Delsarte–Yudin and Cohn–Woo three-point bounds for 69 particles on the sphere S⁷ with the long-range repulsion −r

N = 69 classical particles lie on the unit sphere in ℝ⁸, and r is the chord between two. The energy E sums −r over all 2346 pairs, and E₀ is its minimum.

Bounds are rounded outwards (lower ones down, upper ones up). The percentages that pairs and triples leave or close come from the printed bounds, and shares of the slack are rounded so that they add up.

With t = x·y = 1 − r²/2, a pair has f(t) = −(2 − 2t)^(1/2). The zonal polynomials of S⁷ are P₁ = t, P₂ = (8t² − 1)/7, P₃ = (10t³ − 3t)/7, P₄ = (40t⁴ − 20t² + 1)/21, P₅ = (56t⁵ − 40t³ + 5t)/21, … By the addition theorem, each structure factor S_k = 1 + (2/69) Σ_pairs P_k(t) is a sum of squares. For h = Σ c_k P_k,
E = 2380.5 c₀ − 34.5 h(1) + Σ_pairs (f − h) + 34.5 Σ_(k≥1) c_k S_k,
so E₀ ≥ 2380.5 c₀ − 34.5 h(1) if h ≤ f and c₁, c₂, … ≥ 0.

Where should h touch f? The uniform moments are ⟨t^j⟩ = 0, 1/8, 0, 3/80, 0, … If S₁ to S_m vanished, a particle's 68 partners would have Σ t^j = 69⟨t^j⟩ − 1 = −1, 61/8, −1, 127/80, −1, … up to j = m. Rule m, the Gauss or Radau quadrature for these sums, puts w partners at each root t of a polynomial. As f's derivatives are nonnegative, its Hermite interpolant there is an h ≤ f. Each has c_k ≥ 0, and proves E₀ ≥ 34.5 Σ w f. The last column is the rule's own 1 + Σ w P_(m+1)(t), which no real configuration can make negative. All entries are calculated from the unrounded t and w.
m | polynomial | t (w) | f(t) | lower bound | S_(m+1)
1 | 68t + 1 | −0.015 (68) | −1.425 | −3342.1 | −8.7
2 | (t + 1)(536t − 53) | −1 (7.03), 0.099 (60.97) | −2.000, −1.342 | −3308.9 | −8.5
3 | 480t² + 56t − 53 | −0.396 (29.6), 0.279 (38.4) | −1.671, −1.201 | −3297.046 | −1.2
4 | (t + 1)(530t² + 6t − 53) | −1 (0.92), −0.322 (33.08), 0.311 (34.01) | −2.000, −1.626, −1.174 | −3296.317 | 0.18
At m = 5, 250t³ + 280t² − 19t − 28 has a root outside (−1, 1). Rule 4 has S₆ = 3.5, S₇ = 0.013, S₈ = 1.0, S₉ = 0.12, S₁₀ = 2.2, and nothing negative up to k = 18, so by duality those degrees add nothing.

For an explicit h of degree 4, round the nodes to −1, −0.3, −0.3, 0.3, 0.3 (doubled where h is tangent). Calculated unrounded and shown to 6 decimals, f's divided differences are
order 0: −2, −1.612452, −1.612452, −1.183216, −1.183216
order 1: 0.553641, 0.620174, 0.715393, 0.845154
order 2: 0.095047, 0.158698, 0.216269
order 3: 0.048962, 0.095952
order 4: 0.036146
h = −2 + 0.553641(t + 1) + 0.095047(t + 1)(t + 0.3) + 0.048962(t + 1)(t + 0.3)² + 0.036146(t + 1)(t + 0.3)²(t − 0.3)
= −1.414415 + 0.706757t + 0.180978t² + 0.095952t³ + 0.036146t⁴
= −1.390437 + 0.735543 P₁ + 0.174169 P₂ + 0.067166 P₃ + 0.018976 P₄.
Here f − h = (t + 1)(t + 0.3)²(t − 0.3)² f⁽⁵⁾(ξ)/120 ≥ 0, h(1) = −0.394583 and E₀ ≥ −3296.33.

Could real particles follow rule 4? Call its shells A, B, C. The polynomials ℓ_a = Σ ℓ_ak P_k that are 1 on shell a and 0 on the others are 0.0281 + 0.0127 P₁ + 0.9846 P₂, 0.4328 − 1.6073 P₁ − 2.04 P₂, 0.5391 + 1.5945 P₁ + 1.0554 P₂. Sums of their products would be uniform averages, so a pair in shell c, at t, would carry 69 Σ ℓ_ak ℓ_bk P_k(t)/n_k − ℓ_a(1)δ_bc − ℓ_b(1)δ_ac triangles with the other sides a and b, where n_k = 1, 8, 35 counts harmonics. The table uses the unrounded t and ℓ, and takes each triangle on one of its sides.
ab on c | Gram determinant | count
AA on A | −4 | −0.087
AB on A | −1.748 | 0.271
AC on A | −0.475 | −0.269
BB on A | −0.415 | −1.154
BC on A | −0.0001 | 33.958
CC on A | −0.386 | 0.32
BB on B | 0.622 | 11.978
BC on B | 0.761 | 20.129
CC on B | 0.641 | 12.94
CC on C | 0.77 | 20.416
The count is negative for AA on A, AC on A and BB on A. The count is positive, although a negative determinant forbids the triangle, for AB on A, BC on A and CC on A.

For three distinct particles x, y, z let u = x·y, v = x·z, p = y·z − uv and q = (1 − u²)(1 − v²). The zonal polynomials of the azimuths about x become Q₀ = 1, Q₁ = p, Q₂ = (7p² − q)/6, Q₃ = (3p³ − pq)/2, Q₄ = (33p⁴ − 18p²q + q²)/16, Q₅ = (143p⁵ − 110p³q + 15pq²)/48, … Averaged over triples, M_k[i, j] = 67⟨u^i v^j Q_k⟩ + ⟨u^(i+j) (1 − u²)^k⟩ is positive semidefinite, by the same addition theorem, and the Gram determinant requires q ≥ p². A semidefinite program adds this up to total degree D, and interval arithmetic verifies its bound.
D | moments | nearest shells t (w) with w > 0.06, uncertified | lower bound | seconds
8 | 40 | −1 (0.6), −0.95 (0.4), −0.32 (33.1), 0.3 (13.7), 0.32 (20.3) | −3296.307 | 0.4
10 | 66 | −1 (0.8), −0.87 (0.2), −0.32 (31.9), −0.19 (1.2), 0.31 (33.8) | −3296.296 | 1.8
12 | 101 | …, −0.72 (0.1), −0.54 (0.7), −0.31 (32.4), 0.16 (0.6), 0.31 (33.2) | −3296.291 | 5.6
14 | 146 | …, −0.59 (0.6), −0.32 (32.5), −0.09 (0.3), 0.2 (1.1), 0.31 (32.7) | −3296.286 | 5.2
16 | 203 | −1 (0.9), −0.6 (0.6), −0.32 (32.7), 0.31 (33.9) | −3296.285 | 16

The best of 629 numerical descents has, numerically, 14 kinds of site, with t from −0.999 to 0.477. Its verified energy gives −3296.285 ≤ E₀ ≤ −3296.150. Random positions average −3259.36, so the correlation energy (the amount that the upper bound saves) is 36.79. Pairs alone leave 0.45% of the correlation energy. Triples close 6.0% of that at D = 8, 12.6% at D = 10, 15.6% at D = 12, 18.6% at D = 14 and 19.2% at D = 16, leaving 0.37%.

At D = 10 the gain over pairs (uncertified) falls to 92% without M₀, 14% without M₁, 31% without M₂ and 24% without M₃. It stays above 95% without any one of q ≥ p², M₄ and M₅. At D = 16, S₁ to S₆ are 0, 0, 0, 0.025, 0.21, 3.4 in the relaxed optimum (where 0 means under 10⁻⁴) and 1.7×10⁻¹⁰, 0.00069, 0.0018, 0.045, 0.53, 2.8 in the trial. On the trial, the certificate's slack comes from M₃ (31%), penalized triangles (31%), M₂ (22%), M₄ (12%) and smaller terms (4%).